One electron on the bare nuclei of C₃H₃FO₂ (SMILES C=C(F)C(=O)O)

The 9 nuclei of C₃H₃FO₂ are fixed by this idealized Z-matrix, in bohr and degrees:
C1
C2 C1 2.5
F3 C2 2.55 C1 120
C4 C2 2.8 C1 123 F3 180
O5 C4 2.3 C2 127 C1 0
O6 C4 2.55 C2 112 C1 180
H7 C1 2.05 C2 121 F3 180
H8 C1 2.05 C2 120 F3 0
H9 O6 1.85 C4 104 C2 180
One nonrelativistic electron in ℝ³ has H = −½Δ − Σ Zᵢ/rᵢ in atomic units. We enclose the deepest levels of this ion, C₃H₃FO₂⁴⁵⁺.

Bounds are rounded outwards (lower ones down, upper ones up). Percentages come from the printed numbers.

Near a nucleus Z, the other 8 attract by Φ + U₁ + U₂ + …, where the multipole Uₗ has the angular mean square (Mₗrˡ)²/(2l+1), so M₁ is the field. Its 1s level should be near e = −Z²/2 − Φ. Distances are shown rounded, but all sums use them unrounded.
C1: Φ = 6/2.5 + 9/4.37 + 6/4.66 + 8/5.55 + 8/6.79 + 2×1/2.05 + 1/8.12 ≈ 9.464, so e ≈ −27.464. The fields, 0.96 from C2, 0.47 from F3, 0.28 from C4, 0.26 from O5 and 4 more, combine to M₁ = 1.70; M₂ = 0.531 and M₃ = 0.223.
C2: Φ = 6/2.5 + 9/2.55 + 6/2.8 + 8/4.57 + 8/4.44 + 1/3.97 + 1/3.95 + 1/5.97 ≈ 12.299, so e ≈ −30.299. The fields, 1.4 from F3, 0.96 from C1, 0.77 from C4, 0.41 from O6 and 4 more, combine to M₁ = 0.488; M₂ = 0.714 and M₃ = 0.373.
F3: Φ = 6/4.37 + 6/2.55 + 6/4.56 + 8/6.74 + 8/4.91 + 1/6.25 + 1/4.82 + 1/6.75 ≈ 8.370, so e ≈ −48.870. The fields, 0.92 from C2, 0.33 from O6, 0.31 from C1, 0.29 from C4 and 4 more, combine to M₁ = 1.83; M₂ = 0.461 and M₃ = 0.148.
C4: Φ = 6/4.66 + 6/2.8 + 9/4.56 + 8/2.3 + 8/2.55 + 1/5.12 + 1/6.52 + 1/3.49 ≈ 12.653, so e ≈ −30.653. The fields, 1.5 from O5, 1.2 from O6, 0.77 from C2, 0.43 from F3 and 4 more, combine to M₁ = 0.037; M₂ = 0.854 and M₃ = 0.454.
O5: Φ = 6/5.55 + 6/4.57 + 9/6.74 + 6/2.3 + 8/4.22 + 1/5.10 + 1/7.59 + 1/4.19 ≈ 8.799, so e ≈ −40.799. The fields, 1.1 from C4, 0.45 from O6, 0.29 from C2, 0.20 from F3 and 4 more, combine to M₁ = 2.12; M₂ = 0.623 and M₃ = 0.227.
O6: Φ = 6/6.79 + 6/4.44 + 9/4.91 + 6/2.55 + 8/4.22 + 1/7.58 + 1/8.38 + 1/1.85 ≈ 9.107, so e ≈ −41.107. The fields, 0.92 from C4, 0.45 from O5, 0.37 from F3, 0.30 from C2 and 4 more, combine to M₁ = 1.79; M₂ = 0.471 and M₃ = 0.186.

Cutting space into disjoint balls and their exterior, with Neumann conditions, lowers every level. For a nucleus alone in a ball of radius d, the slopes of hydrogen's regular s and p solutions at Zd give floors, in units of Z²: F (d = 1.1) has its first two levels above −0.501×81 and −0.142×81; O (d = 0.7) has its first two levels above −0.503×64 and −0.181×64; C (d = 0.8) has its first two levels above −0.509×36 and −0.193×36; H (d = 0.5) has no level under −3.056. In C4's ball the others attract by at most Σ Z/(distance − 0.8) ≈ 6/3.86 + 6/2 + 9/3.76 + 8/1.5 + 8/1.75 + 1/4.32 + 1/5.72 + 1/2.69, which rounds up to 17.7. The exterior's potential is harmonic, so it is lowest on some ball's surface. For each ball, here are that attraction, the floors under its first two levels, and the floor under the potential on its surface.
ball | others | first | second | surface
C1 | 12.4 | −30.8 | −19.4 | −19.9
C2 | 16.9 | −35.3 | −23.9 | −24.4
F3 | 11.9 | −52.5 | −23.5 | −20.1
C4 | 17.7 | −36.1 | −24.7 | −25.2
O5 | 11.0 | −43.2 | −22.6 | −22.5
O6 | 11.4 | −43.6 | −23.0 | −22.9
H9 (the worst H) | 13.7 | −16.8 | – | −15.7
So at most 6 levels lie under ρ = −25.2, set by C4's surface, and the ground energy is at least −52.5, against −1058 for the united atom.

With that count, Temple's lower bound lies about σ²/(−25.2 − e) under the energy of a trial function with variance σ². A plain 1s has σ² ≈ M₁²/Z² + 9M₂²/2Z⁴ + 45M₃²/Z⁶. The factor 1 + Σ Uₗ(1/(lZ²) + r/((l+1)Z)), over l ≤ L, cancels those multipoles and gains about 9M₁²/4Z⁴ + 15M₂²/2Z⁶ + 525M₃²/8Z⁸.
C1: σ² ≈ 1.70²/36 + 0.531²/288 + 0.223²/1037 ≈ 0.081, and with every remainder bounded it is at most 0.083, costing 0.083/2.26 = 0.037. Polarizing gains 0.0050 + 4.5×10⁻⁵ + 1.9×10⁻⁶, and leaves σ² ≤ 0.0019, 0.00034, 0.00026 for L = 1, 2, 3.
C2: σ² ≈ 0.488²/36 + 0.714²/288 + 0.373²/1037 ≈ 0.0085, and with every remainder bounded it is at most 0.0087, costing 0.0087/5.10 = 0.0017. Polarizing gains 0.00041 + 8.2×10⁻⁵ + 5.4×10⁻⁶, and leaves σ² ≤ 0.0021, 0.00018, 1.7×10⁻⁵ for L = 1, 2, 3.
F3: σ² ≈ 1.83²/81 + 0.461²/1458 + 0.148²/11810 ≈ 0.041, and with every remainder bounded it is at most 0.042, costing 0.042/23.7 = 0.0018. Polarizing gains 0.0011 + 3.0×10⁻⁶ + 3.3×10⁻⁸, and leaves σ² ≤ 0.00021, 1.3×10⁻⁵, 1.1×10⁻⁵ for L = 1, 2, 3.
C4: σ² ≈ 0.037²/36 + 0.854²/288 + 0.454²/1037 ≈ 0.0028, and with every remainder bounded it is at most 0.0030, costing 0.0030/5.45 = 0.00055. Polarizing gains 2.4×10⁻⁶ + 0.00012 + 8.1×10⁻⁶, and leaves σ² ≤ 0.0029, 0.00027, 2.9×10⁻⁵ for L = 1, 2, 3.
O5: σ² ≈ 2.12²/64 + 0.623²/910 + 0.227²/5825 ≈ 0.071, and with every remainder bounded it is at most 0.071, costing 0.071/15.6 = 0.0046. Polarizing gains 0.0025 + 1.1×10⁻⁵ + 2.0×10⁻⁷, and leaves σ² ≤ 0.00067, 6.4×10⁻⁵, 5.0×10⁻⁵ for L = 1, 2, 3.
O6: σ² ≈ 1.79²/64 + 0.471²/910 + 0.186²/5825 ≈ 0.050, and with every remainder bounded it is at most 0.051, costing 0.051/15.9 = 0.0032. Polarizing gains 0.0018 + 6.3×10⁻⁶ + 1.4×10⁻⁷, and leaves σ² ≤ 0.00037, 3.4×10⁻⁵, 2.6×10⁻⁵ for L = 1, 2, 3.

Lehmann's method treats the 6 functions together: if (H−λ)(H−ρ) is negative on the span of m of them, m levels lie between λ and ρ. Terms between sites are bounded by Cauchy–Schwarz. This and Ritz's upper bounds take 0.8 s of interval arithmetic. The table has each level's enclosure without polarization, its widths before rounding as L grows, and the best enclosure.
level | near | L=0 | widths at L=1, 2, 3 | best | width/Φ
1 | F3 | [−48.8723, −48.8704] | 9×10⁻⁶, 5×10⁻⁷, 4×10⁻⁷ | [−48.8716183, −48.8716178] | 6×10⁻⁶%
2 | O6 | [−41.1098, −41.1065] | 2×10⁻⁵, 2×10⁻⁶, 1×10⁻⁶ | [−41.108298, −41.108296] | 2×10⁻⁵%
3 | O5 | [−40.8035, −40.7988] | 4×10⁻⁵, 4×10⁻⁶, 3×10⁻⁶ | [−40.801390, −40.801386] | 5×10⁻⁵%
4 | C4 | [−30.65375, −30.65321] | 0.0005, 5×10⁻⁵, 8×10⁻⁶ | [−30.653346, −30.653337] | 7×10⁻⁵%
5 | C2 | [−30.3005, −30.2987] | 0.0004, 4×10⁻⁵, 5×10⁻⁶ | [−30.299225, −30.299219] | 5×10⁻⁵%
6 | C1 | [−27.500, −27.463] | 0.0008, 0.0001, 0.0001 | [−27.4689, −27.4687] | 0.002%

The O levels spread over at least 0.306, from O6 up to O5. The C levels spread over at least 3.18, from C4 up to C1. To more digits C1's e is in [−27.4636021, −27.4636020], so level 6 lies between 0.00509 and 0.00530 below it. The balls' −52.5 was 7.4% too low.